A two-dimensional donor in a half disc with a harmonic potential and a Neumann wall: local-energy bounds

In effective atomic units, H = −½∇² − 1/r + 0.005r² acts in the 2D continuum region r < 6, 0 < φ < π, with ∂ψ/∂r = 0 at r = 6 and ψ = 0 on the flat part of the boundary. Bound E, the lowest level with the angular factor sin φ, from both sides. Levels are counted within that sector.

Bounds are rounded outwards (lower ones down, upper ones up). Gaps come from the printed numbers.

The angular factor is an eigenfunction of the angular Laplacian with eigenvalue −1. Put r = 6x and write the radial function as r f(x). On 0 < x < 1,
  Hf = [−25x f″ − 75f′ − (300 − 324x³)f]/(1800x).
The boundary condition is f′(1) = −f(1). If f > 0 inside, E lies between the extremes of the local energy e = Hf/f (Barta). For e to stay finite, f needs f′(0) = −4f(0) (the cusp).

For f = a₀ + a₁x + a₂x² that means 4a₀ + a₁ = 0 and a₀ + 2a₁ + 3a₂ = 0, so f = 3 − 12x + 7x². It has a zero between 0 and 1/2, since f(1/2) = −5/4, and gives no bound.

Degree 7 allows:
  f = 46 − 184x + 351x² − 424x³ + 356x⁴ − 204x⁵ + 71x⁶ − 11x⁷,
  f′ = −184 + 702x − 1272x² + 1424x³ − 1020x⁴ + 426x⁵ − 77x⁶,
  f″ = 702 − 2544x + 4272x² − 4080x³ + 2130x⁴ − 462x⁵,
  1800x·Hf = −15000x + 53700x² − 71496x³ + 12084x⁴ + 89724x⁵ − 141351x⁶ + 118644x⁷ − 66096x⁸ + 23004x⁹ − 3564x¹⁰,
  e = (−5000 + 17900x − 23832x² + 4028x³ + 29908x⁴ − 47117x⁵ + 39548x⁶ − 22032x⁷ + 7668x⁸ − 1188x⁹)/(27600 − 110400x + 210600x² − 254400x³ + 213600x⁴ − 122400x⁵ + 42600x⁶ − 6600x⁷).
Expand both polynomials in x^j(1 − x)^(9 − j):
j | numerator | denominator | ratio
0 | −5000 | 27600 | −0.1812
1 | −27100 | 138000 | −0.1964
2 | −60632 | 321000 | −0.1889
3 | −81596 | 447000 | −0.1825
4 | −73996 | 405000 | −0.1827
5 | −48277 | 250200 | −0.1930
6 | −21000 | 108000 | −0.1944
7 | −5862 | 31800 | −0.1843
8 | −1136 | 6000 | −0.1893
9 | −117 | 600 | −0.1950
The denominators are positive, so f has no other zero and e is a weighted mean of the ratios. Rows 1 and 0, rounded outwards, prove −0.1964 ≤ E ≤ −0.1811.

The next level in the sector is Δ ≈ 0.255 higher. Polynomials fitted to flatten e about a numerical solution's energy, checked exactly, give:
degree | lower | upper | gap/Δ | seconds
4 | −0.27 | −0.05 | 0.86 | 0.008
6 | −0.194 | −0.182 | 0.047 | 0.01
8 | −0.18853 | −0.18812 | 0.0016 | 0.01
10 | −0.1883346 | −0.1883257 | 3.5e-5 | 0.02
13 | −0.188330237 | −0.188330210 | 1.1e-7 | 0.03

At E ≈ −0.1883 the eigenfunction's series begins 1 − 4x + 7.69x² − 9.77x³ + 9.77x⁴ − 8.62x⁵, and f/46 begins 1 − 4x + 7.63x² − 9.22x³ + 7.74x⁴ − 4.43x⁵. The printed f of degree 7 has ⟨r⟩ ≈ 2.749, against 2.756 for the eigenfunction (both uncertified). Its bounds are 0.060 Δ apart, while its mean energy is only 1.1e-5 Δ above E (from unrounded values).

Local-energy bounds on the same level with ∂ψ/∂r = −σψ at r = 6:
σ | lower | upper
0 | −0.18834 | −0.18833
0.2 | −0.18336 | −0.18335
2 | −0.17335 | −0.17334
∞ (ψ = 0) | −0.16920 | −0.16919